Kerr modes with pair creation on an open chain of five sites

The a are boson annihilation operators, with no limit on the numbers n = a†a. Enclose the lowest eigenvalue E₀ of
  (a) H = 6a₁†a₁ + 6a₂†a₂ + 4a₃†a₃ − 8a₄†a₄ + 4a₅†a₅ + a₁†²a₁² + a₂†²a₂² + a₃†²a₃² + a₄†²a₄² + a₅†²a₅² − (3a₁ + 3a₂ + 6a₃ + 6a₄ + 3a₅ + 4a₁a₂ + a₂a₃ + 4a₃a₄ + 3a₄a₅ + h.c.)
  (b) H = a₁†a₁ + 2a₃†a₃ + a₅†a₅ + 2a₁†²a₁² + 2a₂†²a₂² + a₃†²a₃² + 2a₄†²a₄² + 2a₅†²a₅² − (2a₁ + 12a₂ + 8a₃ + 12a₄ + 2a₅ + 6a₁a₂ + 6a₂a₃ + 6a₃a₄ + 6a₄a₅ + h.c.)
  (c) H = −8a₁†a₁ − 4a₂†a₂ + a₃†a₃ − 4a₄†a₄ − 8a₅†a₅ + a₁†²a₁² + a₂†²a₂² + a₃†²a₃² + a₄†²a₄² + a₅†²a₅² − (2a₁ + 12a₂ + 2a₃ + 12a₄ + 2a₅ + 2a₁a₂ + 2a₂a₃ + 2a₃a₄ + 2a₄a₅ + h.c.)

Bounds are rounded outwards (lower ones down, upper ones up). Percentages come from the rounded numbers as printed.

(a) With |A|² = A†A, put each term that changes the n's into a square:
  (1/3)|4a₁ − 3a₂†|² = 3 + (16/3)a₁†a₁ + 3a₂†a₂ − (4a₁a₂ + h.c.)
  (1/2)|2a₂ − a₃†|² = 1/2 + 2a₂†a₂ + (1/2)a₃†a₃ − (a₂a₃ + h.c.)
  (2/3)|3a₃ − 2a₄†|² = 8/3 + 6a₃†a₃ + (8/3)a₄†a₄ − (4a₃a₄ + h.c.)
  (1/2)|2a₄ − 3a₅†|² = 9/2 + 2a₄†a₄ + (9/2)a₅†a₅ − (3a₄a₅ + h.c.)
  3|−1 + a₁|² = 3 + 3a₁†a₁ − (3a₁ + h.c.)
  3|−1 + a₂|² = 3 + 3a₂†a₂ − (3a₂ + h.c.)
  3|−2 + a₃|² = 12 + 3a₃†a₃ − (6a₃ + h.c.)
  2|−3 + a₄|² = 18 + 2a₄†a₄ − (6a₄ + h.c.)
  (1/2)|−3 + 2a₅|² = 9/2 + 2a₅†a₅ − (3a₅ + h.c.)
Since a†²a² = n(n − 1), what is left is −307/6 and a function of each whole number n:
  n₁(n₁ − 1) − (7/3)n₁ ≥ −8/3, at n₁ = 2
  n₂(n₂ − 1) − 2n₂ ≥ −2, at n₂ = 1
  n₃(n₃ − 1) − (11/2)n₃ ≥ −21/2, at n₃ = 3
  n₄(n₄ − 1) − (44/3)n₄ ≥ −184/3, at n₄ = 8
  n₅(n₅ − 1) − (5/2)n₅ ≥ −3, at n₅ = 2
The squares are nonnegative, so adding all this gives E₀ ≥ −392/3 ≥ −130.6667.

For an upper bound, take coherent states with α = (1, 1, 1.8, 2.6, 1.4), which replace each a and a† by its α. Then ⟨H⟩ = 6 + 6 + 4·3.24 − 8·6.76 + 4·1.96 + 1 + 1 + 10.4976 + 45.6976 + 3.8416 − 6 − 6 − 12·1.8 − 12·2.6 − 6·1.4 − 8 − 2·1.8 − 8·4.68 − 6·3.64 = −103.3232.

Hence −130.6667 ≤ E₀ ≤ −103.3232, a gap of 26% of the trial energy's depth below the vacuum (at 0).

(b) Take
  |3a₁ − 2a₂†|² = 4 + 9a₁†a₁ + 4a₂†a₂ − (6a₁a₂ + h.c.)
  (3/10)|5a₂ − 4a₃†|² = 24/5 + (15/2)a₂†a₂ + (24/5)a₃†a₃ − (6a₂a₃ + h.c.)
  6|a₃ − a₄†|² = 6 + 6a₃†a₃ + 6a₄†a₄ − (6a₃a₄ + h.c.)
  (3/10)|4a₄ − 5a₅†|² = 15/2 + (24/5)a₄†a₄ + (15/2)a₅†a₅ − (6a₄a₅ + h.c.)
  |−2 + a₁|² = 4 + a₁†a₁ − (2a₁ + h.c.)
  6|−2 + a₂|² = 24 + 6a₂†a₂ − (12a₂ + h.c.)
  (4/5)|−5 + 2a₃|² = 20 + (16/5)a₃†a₃ − (8a₃ + h.c.)
  6|−2 + a₄|² = 24 + 6a₄†a₄ − (12a₄ + h.c.)
  (1/3)|−3 + 2a₅|² = 3 + (4/3)a₅†a₅ − (2a₅ + h.c.)
What is left is −973/10 and
  2n₁(n₁ − 1) − 9n₁ ≥ −15, at n₁ = 3
  2n₂(n₂ − 1) − (35/2)n₂ ≥ −95/2, at n₂ = 5
  n₃(n₃ − 1) − 12n₃ ≥ −42, at n₃ = 6
  2n₄(n₄ − 1) − (84/5)n₄ ≥ −44, at n₄ = 5
  2n₅(n₅ − 1) − (47/6)n₅ ≥ −35/3, at n₅ = 2
So E₀ ≥ −3862/15 ≥ −257.4667.

For an upper bound, take coherent states with α = (1.5, 2, 2.5, 2, 1.5). Then ⟨H⟩ = 2.25 + 2·6.25 + 2.25 + 2·5.0625 + 2·16 + 39.0625 + 2·16 + 2·5.0625 − 4·1.5 − 24·2 − 16·2.5 − 24·2 − 4·1.5 − 12·3 − 12·5 − 12·5 − 12·3 = −199.6875.

Hence −257.4667 ≤ E₀ ≤ −199.6875, a gap of 29% of the trial energy's depth below the vacuum (at 0).

(c) Take
  2|a₁ − a₂†|² = 2 + 2a₁†a₁ + 2a₂†a₂ − (2a₁a₂ + h.c.)
  (1/3)|2a₂ − 3a₃†|² = 3 + (4/3)a₂†a₂ + 3a₃†a₃ − (2a₂a₃ + h.c.)
  (1/3)|3a₃ − 2a₄†|² = 4/3 + 3a₃†a₃ + (4/3)a₄†a₄ − (2a₃a₄ + h.c.)
  2|a₄ − a₅†|² = 2 + 2a₄†a₄ + 2a₅†a₅ − (2a₄a₅ + h.c.)
  |−2 + a₁|² = 4 + a₁†a₁ − (2a₁ + h.c.)
  (6/5)|−5 + 2a₂|² = 30 + (24/5)a₂†a₂ − (12a₂ + h.c.)
  |−2 + a₃|² = 4 + a₃†a₃ − (2a₃ + h.c.)
  (6/5)|−5 + 2a₄|² = 30 + (24/5)a₄†a₄ − (12a₄ + h.c.)
  |−2 + a₅|² = 4 + a₅†a₅ − (2a₅ + h.c.)
What is left is −241/3 and
  n₁(n₁ − 1) − 11n₁ ≥ −36, at n₁ = 6
  n₂(n₂ − 1) − (182/15)n₂ ≥ −644/15, at n₂ = 7
  n₃(n₃ − 1) − 6n₃ ≥ −12, at n₃ = 3
  n₄(n₄ − 1) − (182/15)n₄ ≥ −644/15, at n₄ = 7
  n₅(n₅ − 1) − 11n₅ ≥ −36, at n₅ = 6
So E₀ ≥ −1251/5 = −250.2.

For an upper bound, take coherent states with α = (2.5, 2.5, 1.5, 2.5, 2.5). Then ⟨H⟩ = −8·6.25 − 4·6.25 + 2.25 − 4·6.25 − 8·6.25 + 39.0625 + 39.0625 + 5.0625 + 39.0625 + 39.0625 − 4·2.5 − 24·2.5 − 4·1.5 − 24·2.5 − 4·2.5 − 4·6.25 − 4·3.75 − 4·3.75 − 4·6.25 = −212.4375.

Hence −250.2 ≤ E₀ ≤ −212.4375, a gap of 18% of the trial energy's depth below the vacuum (at 0).